Conditions for an energy difference from 2-RDM bounds: 7 electrons in 7 orbitals of V(CH₃)₂ with its V–C2 and V–C6 bonds stretched to 2.40 Å

V(CH₃)₂, bent to 120°, with its V–C2 and V–C6 bonds stretched from 2.07 to 2.40 Å. Its heavy atoms lie in the yz plane. We keep 7 electrons in 7 delocalized ROHF/def2-SVP orbitals of the quartet, named by their main parts, and freeze the other 34. Filled in the mean field: 1 = σ(V–C2) + σ(V–C6), 2 = σ(V–C2) − σ(V–C6). Half filled: 3 = d(V), 4 = d′(V), 5 = dxz(V). Empty: 6 = σ*(C2–V–C6), 7 = dxy(V).

H = Σ h_pq E_pq + ½ Σ (pq|rs)(E_pq E_rs − δ_qr E_ps), where E_pq = a_p†a_q + b_p†b_q, and a and b annihilate up and down electrons. Our bounds are for this finite model, defined by these rounded integrals, with h_pq = h_qp, (pq|rs) = (qp|rs) = (rs|pq) and all others zero. Repulsion integrals under 3 were replaced by their mean field. All energies are in millihartree.
h11 = −2116, h22 = −2078, h33 = −2959, h44 = −2880, h55 = −2965, h66 = −1723, h77 = −2887, h13 = −7, h14 = −151, h16 = 80, h25 = −1, h34 = −9, h36 = 29, h46 = 243, h47 = 1, h67 = −19
(11|11) = 324, (11|22) = 336, (11|33) = 298, (11|44) = 297, (11|55) = 303, (11|66) = 268, (11|77) = 295, (22|22) = 354, (22|33) = 290, (22|44) = 289, (22|55) = 296, (22|66) = 273, (22|77) = 286, (33|33) = 743, (33|44) = 649, (33|55) = 678, (33|66) = 307, (33|77) = 679, (44|44) = 677, (44|55) = 676, (44|66) = 305, (44|77) = 628, (55|55) = 740, (55|66) = 309, (55|77) = 657, (66|66) = 254, (66|77) = 302, (77|77) = 686
(12|12) = 160, (13|13) = 3, (14|14) = 8, (15|15) = 5, (16|16) = 49, (17|17) = 4, (24|24) = 3, (25|25) = 4, (26|26) = 53, (34|34) = 32, (35|35) = 34, (36|36) = 6, (37|37) = 17, (45|45) = 16, (46|46) = 24, (47|47) = 30, (56|56) = 5, (57|57) = 27, (67|67) = 6
(11|14) = 13, (11|16) = 38, (11|34) = 4, (11|36) = −4, (11|46) = −19, (22|14) = 14, (22|16) = 52, (22|34) = 4, (22|36) = −5, (22|46) = −20, (33|14) = 35, (33|16) = −52, (33|36) = −6, (33|46) = −82, (33|67) = 7, (44|13) = 3, (44|14) = 40, (44|16) = −51, (44|36) = −8, (44|46) = −89, (44|67) = 6, (55|13) = 3, (55|14) = 41, (55|16) = −52, (55|34) = −7, (55|36) = −8, (55|46) = −91, (55|67) = 6, (66|14) = 11, (66|16) = 13, (66|46) = −18, (77|14) = 31, (77|16) = −50, (77|34) = −11, (77|36) = −4, (77|46) = −75, (77|67) = 6
(12|24) = 8, (12|26) = 77, (12|57) = 6, (13|36) = −4, (14|46) = −12, (15|35) = 4, (15|56) = −4, (16|46) = 5, (17|67) = −4, (25|47) = −3, (27|35) = 3, (34|36) = −5, (35|56) = −3, (37|47) = 5, (45|56) = −3

Let Δ be the energy of the lowest quintet with 8 electrons less that of the lowest quartet with 7, which is the energy of attaching an electron within these orbitals. The difference of two lower bounds only estimates Δ. A rigorous window takes each lower bound against the other state's upper bound, so its width is the sum of the two gaps. Which conditions narrow it? The variational 2-RDM (two-electron reduced density matrix) lower bound, or bootstrap, is a semidefinite program. Its unknowns are the one- and two-body moments (expectation values), and it minimizes ⟨H⟩ under conditions that the true state meets. The moments that it finds, the minimizer, need not be those of any state. They can be taken real, and averaged over spin rotations and the changes of orbitals' signs that leave H unchanged. For an open shell, averaging over rotations makes the program smaller but the bound weaker. We start with the sum rules ⟨N⟩ = 7, ⟨E_pq N⟩ = 7⟨E_pq⟩ and ⟨S²⟩ = 15/4 for the quartet, or ⟨N⟩ = 8, ⟨E_pq N⟩ = 8⟨E_pq⟩ and ⟨S²⟩ = 6 for the quintet, and with ⟨O†O⟩ ≥ 0 for every O that removes two electrons (the P condition), adds two (Q) or moves one (G). At each step we try further conditions, going on to larger ones, up to a limit, if none gains much. We shortlist them by their results, and from that list keep for both states the cheapest that narrows the window at least nine tenths as much as the best. Where a cost differs between the states we give the larger.

For orbital 1, say, α1 = a1†a1, β1 = b1†b1, α1′ = 1 − α1, n1 = E11, m1 = 2 − n1, q1 = n1 − 1, S1 is its spin, and z1, s1 and d1 project on zero, single and double occupation. Numbers are computed in floating point unless they are called proved. Proved bounds are rounded outwards. Unproved energies and gains can be off by 1 in their last digit, as we round them so that they add up. Working uses the printed numbers, an expectation value given without working uses the unrounded moments, and a 0 may be a small number rounded.

The upper bounds come from trial states. Their main configurations are given as the number of electrons in each orbital, with their weights rounded down.
With 7 electrons, the lowest quartet eigenvector is at −10058.214, with 2210101 71.0%, 2201101 23.7%, 2211100 3.8%, 2010121 0.36%, 0210121 0.20%, 1201111 0.14%.
With 8 electrons, the lowest quintet eigenvector is at −9966.094, with 2211101 53.5%, 2210111 44.7%, 1211111 0.83%, 2201111 0.61%, 2011121 0.12%, 0211121 0.07%.
They put Δ at 92.120.

Step 1. P, Q and G leave gaps of 7.052 and 2.159. So the difference of the two lower bounds has an error of +4.893, and the window on Δ has width 9.211.

We look at the quartet. We show a few of the moments, rounded, in units of 10⁻⁴. We mostly pick ones that differ a lot from the trial state's, or that a test below depends on.
moment | meaning | trial state | minimizer
q4 | excess electrons in d′(V) | −7178 | −3075
q7 | excess electrons in dxy(V) | −394 | −2845
s4 | d′(V) singly occupied | 2818 | 6869
z2 | orbital 2 empty | 53 | 102
q3q7 | excess electrons in d(V) times excess electrons in dxy(V) | 1 | −916
S1·S2 | spin correlation of orbital 1 and orbital 2 | 0 | 29
E61 | an electron from orbital 1 to σ*(C2–V–C6) | −199 | −407
Against the trial state, the minimizer changes the terms of H that move no electrons by −4.31. Among the others, it saves most on moving an electron from orbital 1 to σ*(C2–V–C6) (−3.76), then a pair from orbital 2 to σ*(C2–V–C6) (−2.51).

To find the numbered tests, we scan thousands of simple inequalities at the minimizer, and pick a few that it breaks, favouring short ones with a large estimated gain.

(1) X = −q3 − q7, or 2 less the electrons in d(V) and dxy(V), takes integer values, so X² ≥ X.
⟨X⟩ = ⟨−q3 − q7⟩ = −(−1692) − (−2845) = 4537
⟨X²⟩ = ⟨2 − s3 − s7 + 2 q3q7⟩ = 20000 − 8275 − 7137 + 2(−916) = 2756
⟨½X(X − 1)⟩ = ½(2756) − ½(4537) = −890.5, which is impossible. The trial state gives 2.3.

(2) The spin of orbital 1 can couple to orbital 2 only while that holds one electron, and S1·S2 is −¾ in a singlet and ¼ in a triplet. So S1·S2 ≤ ¼ s2.
⟨¼ s2 − S1·S2⟩ = ¼(31) − 29 = −21.25, which is impossible. The trial state gives 0.2.

We look at the quintet.
moment | meaning | trial state | minimizer
q5 | excess electrons in dxz(V) | 0 | −86
m1q6 | holes in orbital 1 times excess electrons in σ*(C2–V–C6) | 16 | 83
m2q6 | holes in orbital 2 times excess electrons in σ*(C2–V–C6) | 25 | 48
S4·S6 | spin correlation of d′(V) and σ*(C2–V–C6) | −14 | −123
E61 | an electron from orbital 1 to σ*(C2–V–C6) | 840 | 780
Against the trial state, the minimizer changes the terms of H that move no electrons by +1.55. Among the others, it saves most on moving an electron from orbital 1 to σ*(C2–V–C6) (−1.95), then a pair from orbital 2 to σ*(C2–V–C6) (−0.94), then a pair from orbital 1 to σ*(C2–V–C6) (−0.64).

(3) X = α6 + β6 − α1′ − β1′ − α2′ takes integer values, so X(X − 1) ≥ 0.
⟨½X(X − 1)⟩ = ⟨α1′ + β1′ + α2′ + α1′β1′ + α1′α2′ + β1′α2′ − α1′α6 − β1′α6 − α1′β6 − β1′β6 − α2′α6 − α2′β6 + α6β6⟩ = 88 + 88 + 24 + 14 + 0 + 0 − 82 − 47 − 47 − 82 − 24 − 24 + 27 = −65, which is impossible. The trial state gives 0.2.

Erdahl's T1 condition is ⟨O†O + OO†⟩ ≥ 0 for any sum O of products of three annihilators. The three-body terms cancel. T2 is like T1, but for products of a creator followed by two annihilators. T2′ extends T2 by letting each of its two squares add its own single annihilators, on any of the same orbitals, to O. Braces limit O to some orbitals. Three sets in braces give the orbitals for each of O's three factors. Doublet or quartet limits O to that spin. We can ask that a few orbitals have a positive reduced density matrix, with only the electron numbers and spins that the other orbitals can complete. Its higher moments are new unknowns, shared with any other condition on those orbitals.
A condition's cost is its number of Lagrange multipliers: one for an equation or inequality, and r(r + 1)/2 for each spin block with r rows, which makes 3724 for P, Q and G. Its gain is the rise in the bound when we add it and solve again.
To search for good orbitals for a type of condition, we estimate the gains of many choices for one state, solve with up to three of the most promising, and list the best for that state. Other candidates may just take the orbitals of a numbered test. In all we solve with 19 conditions, and list 10.
condition | cost | quartet's gain | quintet's gain | error | width
(1) alone | 1 | 3.942 | 0.070 | +1.021 | 5.199
(2) alone | 1 | 0.202 | 0.000 | +4.691 | 9.009
density matrix of {3,7} | 15 | 3.942 | 0.070 | +1.021 | 5.199
(2) for every choice of orbitals | 42 | 0.306 | 0.051 | +4.638 | 8.854
density matrix of {3,4,7} | 103 | 4.034 | 0.176 | +1.035 | 5.001
density matrix of {1,2,6} | 103 | 1.013 | 0.926 | +4.806 | 7.272
T2′ on {1,2,4}†{1}{1,2} | 126 | 0.219 | 0.000 | +4.674 | 8.992
T2 on {1,6}†{1,4}{1,6} | 126 | 0.601 | 0.000 | +4.292 | 8.610
T1 on {1,2,6,7} | 220 | 1.146 | 0.373 | +4.120 | 7.692
doublet T2 on {1,3,4,6}†{4,6}{5,6} | 406 | 0.082 | 0.527 | +5.338 | 8.602
We keep (1) alone, and the gaps become 3.110 and 2.089.

Step 2. The quartet has the larger gap.
moment | meaning | trial state | minimizer
q5 | excess electrons in dxz(V) | 0 | −416
s5 | dxz(V) singly occupied | 9999 | 9580
m1n6 | holes in orbital 1 times electrons in σ*(C2–V–C6) | 146 | 316
m2n6 | holes in orbital 2 times electrons in σ*(C2–V–C6) | 211 | 341
E61 | an electron from orbital 1 to σ*(C2–V–C6) | −199 | −306

The negative eigenvalues of the whole T1 matrix, over spin orbitals, add up to −2004 in those units, with most weight on products of the orbitals 267 (9%), 256 (8%), 126 (6%) and 167 (6%). Those of T2 add up to −6089, led by 6†16 (4%), 2†27 (4%), 6†36 (3%) and 6†46 (3%).

(4) This tests the spins and occupations of orbitals 1, 2 and 6 with the T1 operators u = a1b2a6 and v = b1a2a6, writing (u,v) for ⟨u†v + vu†⟩.
(u,u) = ⟨α1β2α6 + α1′β2′α6′⟩ = ⟨α6 + α1′β2′ − α1′α6 − β2′α6⟩ = 130 + 17 − 78 − 86 = −17, which is already impossible
(v,v) = ⟨β1α2α6 + β1′α2′α6′⟩ = ⟨α6 + β1′α2′ − β1′α6 − α2′α6⟩ = 130 + 17 − 80 − 84 = −17, which is already impossible
(u,v) = ⟨−a1†b2†b1a2⟩ = 14
For O = u − v, (O,O) = −17 + (−17) − 2(14) = −62, which is impossible. The trial state gives 17.9.

(5) X = m1 + m2 − n6, or 4 less the electrons in orbitals 1, 2 and 6, takes integer values, so X² ≥ X.
⟨X⟩ = ⟨m1 + m2 − n6⟩ = 213 + 198 − 261 = 150
⟨X²⟩ = ⟨m1 + m2 + n6 + 2 z1 + 2 z2 + 2 d6 + 2 m1m2 − 2 m1n6 − 2 m2n6⟩ = 213 + 198 + 261 + 2(64) + 2(87) + 2(123) + 2(94) − 2(316) − 2(341) = 94
⟨½X(X − 1)⟩ = ½(94) − ½(150) = −28, which is impossible. The trial state gives 3.7.

We solve with 13 conditions, and list 8.
condition | cost | quartet's gain | quintet's gain | error | width
(5) alone | 1 | 0.177 | 0.000 | +0.844 | 5.022
(5) for every choice of orbitals | 35 | 0.177 | 0.044 | +0.888 | 4.978
T1 on {1,2,6} | 37 | 0.544 | 0.330 | +0.807 | 4.325
density matrix of {1,2,6} | 103 | 0.783 | 0.914 | +1.152 | 3.502
(4) for every choice of orbitals | 105 | 0.448 | 0.028 | +0.601 | 4.723
quartet T2 on {1,2}†{1,4,5,7}{2,4,5,7} | 210 | 0.224 | 0.000 | +0.797 | 4.975
T2 on {1,6}†{1,6}{3,4,5} | 378 | 0.561 | 0.000 | +0.460 | 4.638
doublet T2 on {1,6}†{1,5,7}{1,6,7} | 406 | 0.237 | 0.000 | +0.784 | 4.962
We keep the density matrix of {1,2,6}, and the gaps become 2.327 and 1.175. The window is narrower, but the two errors cancel less well than before.

Step 3. The quartet has the larger gap.
moment | meaning | trial state | minimizer
q5 | excess electrons in dxz(V) | 0 | −302
s5 | dxz(V) singly occupied | 9999 | 9691
z1 | orbital 1 empty | 30 | 60
S5·S6 | spin correlation of dxz(V) and σ*(C2–V–C6) | 3 | 50
E61 | an electron from orbital 1 to σ*(C2–V–C6) | −199 | −270

(6) W = S1·S6 − 3 S5·S6 vanishes unless σ*(C2–V–C6) has an unpaired electron. If only orbital 1 has one too, W ≥ −¾, and if only 5 has, W ≥ −¾. If both have, W is −½ in the quartet and ½ ± ½√13 in the doublets. So, rounding down, W ≥ −(11/8) s6.
⟨(11/8) s6 + S1·S6 − 3 S5·S6⟩ = (11/8)(31) + 0 − 3(50) ≈ −107, which is impossible. The trial state gives 40. Mixing in 107/147 ≈ 73% of the trial state would repair it, so alone it can close at most that much of the gap.

(7) The spin of orbital 1 can't pair fully with d(V) and d′(V) at once. They have spin j ≤ 1, and its product with a spin ½ is at least −(j + 1)/2. So S1·(S3 + S4) ≥ −s1.
⟨s1 + S1·S3 + S1·S4⟩ = 41 + (−16) + (−65) = −40, which is impossible. The trial state gives 25. So alone it can close at most 40/65 ≈ 62% of the gap.

We solve with 34 conditions, and list 11. From a long list like this one we also drop some at random, but never the best of all for that state.
condition | cost | quartet's gain | quintet's gain | error | width
(7) alone | 1 | 0.060 | 0.000 | +1.092 | 3.442
(6) alone | 1 | 0.048 | 0.000 | +1.104 | 3.454
(7) for every choice of orbitals | 105 | 0.104 | 0.004 | +1.052 | 3.394
(6) for every choice of orbitals | 210 | 0.145 | 0.029 | +1.036 | 3.328
T2′ on {1,6,7} | 606 | 0.117 | 0.004 | +1.039 | 3.381
density matrix of {1,4,6,7} | 813 | 0.880 | 0.825 | +1.097 | 1.797
density matrix of {1,3,4,6} | 813 | 0.767 | 0.835 | +1.220 | 1.900
T2 on {1,6}†{1,6}{1,3,4,5,7} | 912 | 0.428 | 0.019 | +0.743 | 3.055
doublet T2 on {1,6,7}†{1,5,6}{3,4,6,7} | 2415 | 0.452 | 0.055 | +0.755 | 2.995
T1 on {1,2,4,5,6,7} | 2695 | 0.553 | 0.368 | +0.967 | 2.581
T2′ on {1,6,7}†{4,6}{1,3,4,5,7} | 2793 | 0.549 | 0.238 | +0.841 | 2.715
We keep the density matrix of {1,4,6,7}, and the gaps become 1.447 and 0.350.

Step 4. The quartet has the larger gap.
moment | meaning | trial state | minimizer
q5 | excess electrons in dxz(V) | 0 | −299
s5 | dxz(V) singly occupied | 9999 | 9697
S3·S6 | spin correlation of d(V) and σ*(C2–V–C6) | 0 | 37
S5·S6 | spin correlation of dxz(V) and σ*(C2–V–C6) | 3 | 49
E62² | a pair from orbital 2 to σ*(C2–V–C6) | −1441 | −1623

(8) This tests the spins and occupations of orbital 2, dxz(V) and σ*(C2–V–C6) with the T1 operators u = a2a5b6 and v = a2b5a6.
(u,u) = ⟨α2α5β6 + α2′α5′β6′⟩ = ⟨α2′ − α2′α5 − α2′β6 + α5β6⟩ = 80 − 44 − 74 + 44 = 6
(v,v) = ⟨α2β5α6 + α2′β5′α6′⟩ = ⟨α2′ − α2′β5 − α2′α6 + β5α6⟩ = 80 − 49 − 73 + 44 = 2
(u,v) = ⟨−a5†b6†b5a6⟩ = 33
For O = u − v, (O,O) = 6 + 2 − 2(33) = −58, which is impossible. The trial state gives 40.

(9) The spin of d(V) can couple to σ*(C2–V–C6) only while that holds one electron. So S3·S6 ≤ ¼ s6.
⟨¼ s6 − S3·S6⟩ = ¼(37) − 37 = −27.75, which is impossible. The trial state gives 7.9. So alone it can close at most 27.75/35.65 ≈ 78% of the gap.

We solve with 17 conditions, and list 10.
condition | cost | quartet's gain | quintet's gain | error | width
(9) alone | 1 | 0.027 | 0.000 | +1.070 | 1.770
(8) with any coefficients | 3 | 0.037 | 0.000 | +1.060 | 1.760
(9) for every choice of orbitals | 42 | 0.115 | 0.015 | +0.997 | 1.667
T2 on {1,6}†{5}{1,3,4,6,7} | 265 | 0.094 | 0.049 | +1.052 | 1.654
doublet T2 on {1,6}†{1,3,4,5}{3,5,6,7} | 1596 | 0.173 | 0.054 | +0.978 | 1.570
density matrices of {1,2,5,6} and {1,4,5,6} | 1626 | 0.310 | 0.146 | +0.933 | 1.341
T2′ on {1,6}†{5,6}{1,2,3,4,5,7} | 2083 | 0.159 | 0.074 | +1.012 | 1.564
T2 on {1,6}†{4,5,6}{1,2,3,5,6,7} | 2545 | 0.164 | 0.052 | +0.985 | 1.581
T1 on {1,2,3,4,5,7} | 2695 | 0.342 | 0.047 | +0.802 | 1.408
all of T1 | 6958 | 0.592 | 0.179 | +0.684 | 1.026
We keep all of T1, and the gaps become 0.855 and 0.171.

For comparison, P, Q and G would leave 4.925 and 1.029 with all of T1 at a cost of 6958, or 2.934 and 0.143 with all of T2′ at a cost of 74781.

For the member of the multiplet with Sz = S, which S₊ annihilates, instead of the average over rotations, P, Q and G alone would cost 10675 and leave an energy gap of 0.624 for the quartet and 0.000 for the quintet.

For the conditions that we kept, the Lagrange multipliers write H as a constant plus terms with nonnegative expectation values (a sum-of-squares certificate, too long to print). Rounding them and the trial states, checking in exact arithmetic and rounding the result outwards proves −10059.070 ≤ E(quartet) ≤ −10058.214 and −9966.266 ≤ E(quintet) ≤ −9966.093.
So 91.948 ≤ Δ ≤ 92.977.